A sum of squares for spinless fermions on two triangles that share a side

The c are fermion operators, and n = c†c. There are N particles. Enclose the lowest eigenvalue E₀ of
  (a) H = −n₁n₂ − n₁n₃ − n₂n₃ − n₂n₄ − n₃n₄ − (c†₁c₂ + c†₁c₃ + c†₂c₃ + c†₂c₄ + c†₃c₄ + h.c.); N = 2
  (b) H = −n₁n₂ − n₁n₃ + 2n₂n₃ − n₂n₄ − n₃n₄ − (2c†₁c₂ + 2c†₁c₃ − c†₂c₃ + 2c†₂c₄ + 2c†₃c₄ + h.c.); N = 2

Bounds are rounded outwards (lower ones down, upper ones up). Unless stated otherwise, percentages come from the rounded numbers as printed.

(a) The aim is to write the energy as a constant plus squares A†A, whose means cannot be negative. H is unchanged by complex conjugation and the site permutations (1 4) and (2 3). Average the ground state over the group that these generate, and write ≃ between operators that then have equal means. Then H ≃ −8c†₁c₂ − 2c†₂c₃ − 4n₁n₂ − n₂n₃. Take
  A₁ = 2c†₁ + 3c†₂ + 3c†₃ + 2c†₄ + n₂c†₃
    A₁†A₁ = 26 − 4n₁ − 2n₂ − 9n₃ − 4n₄ − 7n₂n₃ − (6c†₁c₂ + 6c†₁c₃ + 4c†₁c₄ + 12c†₂c₃ + 6c†₂c₄ + 6c†₃c₄ + 2n₂c†₁c₃ + 2n₂c†₃c₄ + h.c.) ≃ 26 − 8n₁ − 11n₂ − 48c†₁c₂ − 8c†₁c₄ − 24c†₂c₃ − 7n₂n₃ − 8n₂c†₁c₃
  A₂ = 5n₂ − n₃ − 3n₄ + 2c†₁c₂ − 2c†₁c₃ − c†₂c₁ − 5c†₂c₄ + c†₃c₁ − c†₃c₄ + 2c†₄c₃ (a G condition, as squares of one-body operators are called)
    A₂†A₂ = 2n₁ + 29n₂ + 9n₃ + 35n₄ − 5n₁n₂ − 5n₁n₃ − 10n₂n₃ − 55n₂n₄ + n₃n₄ − (5c†₁c₂ + c†₁c₃ − 4c†₁c₄ + 4c†₂c₃ + 25c†₂c₄ + 5c†₃c₄ − 5n₁c†₂c₃ + 5n₂c†₁c₃ + 5n₂c†₁c₄ − 5n₂c†₃c₄ + n₃c†₁c₂ − 5n₃c†₁c₄ − 5n₃c†₂c₄ + 3n₄c†₁c₂ − 3n₄c†₁c₃ + 5n₄c†₂c₃ + 5c†₁c†₂c₄c₃ − 5c†₁c†₃c₄c₂ + 14c†₁c†₄c₃c₂ + h.c.) ≃ 37n₁ + 38n₂ − 72c†₁c₂ + 8c†₁c₄ − 8c†₂c₃ − 64n₁n₂ − 10n₂n₃ + 8n₂c†₁c₃
  (Σn − 2) ≃ −2 + 2n₁ + 2n₂, whose mean is 0
Let W = A₁†A₁ + A₂†A₂ − 14(Σn − 2), and compare it with the energy term by term:
operator | coefficient in W | in 16H
c†₁c₂ | −48 − 72 = −120 | −128
c†₂c₃ | −24 − 8 = −32 | −32
n₁n₂ | −64 | −64
n₂n₃ | −7 − 10 = −17 | −16
n₁ | −8 + 37 − 14·2 = 1 | 0
c†₁c₄ | −8 + 8 = 0 | 0
n₂c†₁c₃ | −8 + 8 = 0 | 0
n₂ | −11 + 38 − 14·2 = −1 | 0
1 | 26 − 14·(−2) = 54 | 0
So 16H ≃ W − 54 − n₁ + n₂ − 8c†₁c₂ + n₂n₃. As ⟨W⟩ ≥ 0 and products of n's have means in [0, 1] and the other terms in [−½, ½], E₀ ≥ (−54 − 1 − 4)/16 = −59/16 = −3.6875.

For an upper bound, take the state (unnormalized; a ket lists its sites' occupations, and its own creation operators stand in the order of those sites):
  4|1100⟩ + 4|1010⟩ + 5|1001⟩ + 4|0101⟩ + 4|0011⟩ on sites 1, 2, 3 and 4, with ⟨c†₁c₂⟩ = ⟨c†₁c₃⟩ = ⟨c†₂c₄⟩ = ⟨c†₃c₄⟩ = 20/89, ⟨c†₂c₃⟩ = 32/89, ⟨n₁n₂⟩ = ⟨n₁n₃⟩ = ⟨n₂n₄⟩ = ⟨n₃n₄⟩ = 16/89, ⟨n₂n₃⟩ = 0
This gives −8·(20/89) − 2·(32/89) = −224/89 from the hopping and −4·(16/89) = −64/89 from the interaction. So ⟨H⟩ = −288/89 ≤ −3.2359.

Hence −3.6875 ≤ E₀ ≤ −3.2359, a gap of 18% of the energy that the trial state gains by hopping (2.517). Numerically (uncertified) E₀ ≈ −3.2361, so the lower bound has over 99% of the slack. Of the unrounded lower bound's slack in the ground state, in shares rounded to add up, the squares in turn hold 5%, 54%, and the leftover terms 41%.

(b) Average as before. Then H ≃ −16c†₁c₂ + 2c†₂c₃ − 4n₁n₂ + 2n₂n₃. Take
  A₁ = 4n₃c₁ − 6n₃c₂ + 5n₃c₄
    A₁†A₁ = 16n₁n₃ + 36n₂n₃ + 25n₃n₄ − (24n₃c†₁c₂ − 20n₃c†₁c₄ + 30n₃c†₂c₄ + h.c.) ≃ 41n₁n₂ + 36n₂n₃ − 108n₂c†₁c₃ + 40n₂c†₁c₄
  A₂ = 5c†₁ + 3c†₂ + 5c†₃ + 6c†₄ − 7n₂c†₃ + 6n₄c†₂
    A₂†A₂ = 95 − 25n₁ − 30n₂ − 25n₃ + 36n₄ + 21n₂n₃ − 72n₂n₄ − (15c†₁c₂ + 25c†₁c₃ + 30c†₁c₄ − 6c†₂c₃ + 54c†₂c₄ + 30c†₃c₄ − 35n₂c†₁c₃ − 42n₂c†₃c₄ + 30n₄c†₁c₂ − 12n₄c†₂c₃ + h.c.) ≃ 95 + 11n₁ − 55n₂ − 248c†₁c₂ − 60c†₁c₄ + 12c†₂c₃ − 72n₁n₂ + 21n₂n₃ + 24n₁c†₂c₃ − 60n₁c†₂c₄ + 154n₂c†₁c₃
  A₃ = 3 − 5n₁ + 12n₂ + 2c†₁c₂ − 10c†₂c₁ + 4c†₂c₃ − 6c†₂c₄ − c†₃c₄ − 5c†₄c₃ (a G condition)
    A₃†A₃ = 9 + 95n₁ + 220n₂ + 41n₃ + 37n₄ − 224n₁n₂ − 16n₂n₃ − 36n₂n₄ − 26n₃n₄ − (154c†₁c₂ + 40c†₁c₃ − 60c†₁c₄ − 60c†₂c₃ + 90c†₂c₄ + 42c†₃c₄ + 20n₁c†₂c₃ − 30n₁c†₂c₄ − 30n₁c†₃c₄ − 40n₂c†₁c₃ + 60n₂c†₁c₄ + 48n₂c†₃c₄ − 20n₃c†₂c₄ + 6n₄c†₂c₃ − 48c†₁c†₄c₃c₂ + h.c.) ≃ 9 + 132n₁ + 261n₂ − 652c†₁c₂ + 120c†₁c₄ + 120c†₂c₃ − 286n₁n₂ − 16n₂n₃ − 52n₁c†₂c₃ + 120n₁c†₂c₄ + 24n₂c†₁c₃ − 120n₂c†₁c₄
  (Σn − 2) ≃ −2 + 2n₁ + 2n₂, whose mean is 0
Let W = 3A₁†A₁ + 2A₂†A₂ + A₃†A₃ − 77(Σn − 2):
operator | in W | in 72H
c†₁c₂ | 2·(−248) − 652 = −1148 | −1152
c†₂c₃ | 2·12 + 120 = 144 | 144
n₁n₂ | 3·41 + 2·(−72) − 286 = −307 | −288
n₂n₃ | 3·36 + 2·21 − 16 = 134 | 144
n₂c†₁c₃ | 3·(−108) + 2·154 + 24 = 8 | 0
n₂c†₁c₄ | 3·40 − 120 = 0 | 0
n₁ | 2·11 + 132 − 77·2 = 0 | 0
c†₁c₄ | 2·(−60) + 120 = 0 | 0
n₁c†₂c₄ | 2·(−60) + 120 = 0 | 0
n₂ | 2·(−55) + 261 − 77·2 = −3 | 0
n₁c†₂c₃ | 2·24 − 52 = −4 | 0
1 | 2·95 + 9 − 77·(−2) = 353 | 0
So 72H ≃ W − 353 + 3n₂ − 4c†₁c₂ + 19n₁n₂ + 10n₂n₃ + 4n₁c†₂c₃ − 8n₂c†₁c₃. Thus E₀ ≥ (−353 − 2 − 2 − 4)/72 = −361/72 ≥ −5.0139.

For an upper bound, take the state:
  4|1100⟩ − 4|1010⟩ − 5|0110⟩ − 4|0101⟩ + 4|0011⟩ on sites 1, 2, 3 and 4, with ⟨c†₁c₂⟩ = ⟨c†₁c₃⟩ = ⟨c†₂c₄⟩ = ⟨c†₃c₄⟩ = 20/89, ⟨c†₂c₃⟩ = −32/89, ⟨n₁n₂⟩ = ⟨n₁n₃⟩ = ⟨n₂n₄⟩ = ⟨n₃n₄⟩ = 16/89, ⟨n₂n₃⟩ = 25/89
This gives −16·(20/89) + 2·(−32/89) = −384/89 from the hopping and −4·(16/89) + 2·(25/89) = −14/89 from the interaction. So ⟨H⟩ = −398/89 ≤ −4.4719.

Hence −5.0139 ≤ E₀ ≤ −4.4719, a gap of 13% of the energy that the trial state gains by hopping (4.315). Numerically E₀ ≈ −4.4721, so the lower bound has over 99% of the slack. The squares hold 3%, 27%, 37%, and the leftover terms 33%.